Casimir bounds for Fe₁₀ as an open chain of 10

Sites 1, 5, 9, 10 are Fe²⁺ (s = 2); sites 2, 3, 4, 6, 7, 8 are Fe³⁺ (s = 5/2). H = Σ J Sᵢ·Sⱼ over 9 bonds (model values, cm⁻¹):
J = 40 on 2–3, 6–7
J = 10 on 3–4, 7–8
J = 6 on 1–2, 4–5, 5–6, 8–9
J = −2 on 9–10
Bound E₀, the lowest of its 2.9×10⁷ energies, by splitting H into solvable pieces.

Bounds, including those in the coupled state's steps, are rounded outwards (lower ones down, upper ones up). Gaps, the slack and its shares come from the printed numbers.

If H is a sum of pieces, E₀ is at least the sum of their lowest eigenvalues. S(A) sums the spins on the sites A, so S(A)² = Σ s(s+1) + 2Σ Sᵢ·Sⱼ. Two such spins of sizes a and b, coupled to c (written a ⊗ b → c), have S(A)·S(B) = [c(c+1) − a(a+1) − b(b+1)]/2.

Minimizing each bond, E₀ ≥ −4×6×2×(5/2 + 1) − 2×40×(5/2)×(5/2 + 1) − 2×10×(5/2)×(5/2 + 1) − 2×2×2 = −1051. That would need S₃·S(2,4) = −2×8.75 = −17.5, below its minimum −15.

A star is a site with some of its neighbours. A linear program shares the couplings among stars:
  6 S₂·S(1,3) ≥ −6×(5/2)×(9/2 + 1) = −82.5
  10 S₃·S(2,4) ≥ −10×(5/2)×(5 + 1) = −150
  6 S₅·S(4,6) ≥ −6×2×(5 + 1) = −72
  10 S₇·S(6,8) ≥ −10×(5/2)×(5 + 1) = −150
  24 S₂·S₃ ≥ −24×(5/2)×(5/2 + 1) = −210
  30 S₆·S₇ ≥ −30×(5/2)×(5/2 + 1) = −262.5
  6 S₈·S₉ ≥ −6×2×(5/2 + 1) = −42
  −2 S₉·S₁₀ ≥ −2×2×2 = −8
Pairs in several pieces get their full J: 24 + 10 + 6 = 40 on 2–3; 30 + 10 = 40 on 6–7. So E₀ ≥ −82.5 − 150 − 72 − 150 − 210 − 262.5 − 42 − 8 = −977.

Any state's mean energy bounds E₀ from above. A collinear state with 2, 4, 6, 8 down satisfies every bond and gives −2×250 − 2×62.5 − 4×30 − 8 = −753. In a coupled state Sᵢ acts as gᵢS(A) (projection theorem), with g = 1 at first. Joining A to B adds the energy K times the product S(A)·S(B), where K = Σ J gᵢgⱼ over the bonds between them:
  Align S(1,3) to 9/2: g = 4/9 for s = 2 and 5/9 for s = 5/2.
  Align S(6,8) to 5: g = 1/2.
  S(1,3) with S₂, 9/2 ⊗ 5/2 → 2: product (6 − 24.75 − 8.75)/2 = −13.75, K = 6×(4/9) + 40×(5/9) = 224/9, energy −3080/9; g scales by (24.75 − 13.75)/6 = 11/6 and −5/6.
  S(6,8) with S₇, 5 ⊗ 5/2 → 5/2: product (8.75 − 30 − 8.75)/2 = −15, K = 40×(1/2) + 10×(1/2) = 25, energy −375; g scales by (30 − 15)/8.75 = 12/7 and −5/7.
  S(1,2,3) with S₅, 2 ⊗ 2 → 4: product (20 − 6 − 6)/2 = 4, K = 0, energy 0; g scales by 1/2 and 1/2.
  S(1,2,3,5) with S₄, 4 ⊗ 5/2 → 3/2: product (3.75 − 20 − 8.75)/2 = −12.5, K = 10×(55/108) + 6×(1/2) = 437/54, energy < −101.15; g scales by (20 − 12.5)/3.75 = 2 and −1.
  S(1…5) with S₉, 3/2 ⊗ 2 → 7/2: product (15.75 − 3.75 − 6)/2 = 3, K = 0, energy 0; g scales by (3.75 + 3)/15.75 = 3/7 and 4/7.
  S(1…5,9) with S(6,7,8), 7/2 ⊗ 5/2 → 1: product (2 − 15.75 − 8.75)/2 = −11.25, K = 6×(3/7)×(6/7) + 6×(4/7)×(6/7) = 36/7, energy −405/7; g scales by (15.75 − 11.25)/2 = 9/4 and −5/4.
  S(1…9) with S₁₀, 1 ⊗ 2 → 3: product (12 − 2 − 6)/2 = 2, K = −2×(9/7) = −18/7, energy −36/7.
So E₀ ≤ −3080/9 − 375 − 101.15 − 405/7 − 36/7 < −881.37, with S = 3.

method | certified E₀ | relative gap to −913.81
9 bonds | ≥ −1051.00 | 15%
+ 8 stars | ≥ −977.00 | 6.9%
+ mixtures of S(A)², S(B)², S(A)·S(B) (4 s) | ≥ −977.00 | 6.9%
SDP, ⟨O†O⟩ ≥ 0 for O linear in the spins (45 moments, <0.1 s) | ≥ −1060.90 | 16%
SDP, O quadratic (1080 moments, 0.9 s) | ≥ −916.28 | 0.27%
collinear | ≤ −753.00 | 18%
coupled | ≤ −881.37 | 3.5%
matrix-product state (80 multiplets kept, S = 3, 2 s) | ≤ −913.81 | 0

Uncertified ⟨Sᵢ·Sⱼ⟩ in the matrix-product state (coupled state in brackets): −5.09 (−6.11) on 1–2, −8.13 (−7.64) on 2–3, −6.25 (−6.37) on 3–4, −5.94 (−6.25) on 4–5, −4.61 (−4.13) on 5–6, −8.16 (−7.50) on 6–7, −6.13 (−7.50) on 7–8, −6.31 (−5.51) on 8–9, 3.48 (2.57) on 9–10. The last split's slack, −913.81 + 977 = 63.19, divides among its pieces by how far their means in that state (from unrounded correlations) exceed their minima:
piece | mean | minimum | share
30 S₆·S₇ | −244.7 | −262.5 | 28%
24 S₂·S₃ | −195 | −210 | 24%
6 S₅·S(4,6) | −63.3 | −72 | 14%
10 S₇·S(6,8) | −142.9 | −150 | 11%
10 S₃·S(2,4) | −143.8 | −150 | 10%
6 S₈·S₉ | −37.8 | −42 | 7%
6 S₂·S(1,3) | −79.3 | −82.5 | 5%
−2 S₉·S₁₀ | −7.0 | −8 | 2%
Rounding makes the shares total 101%.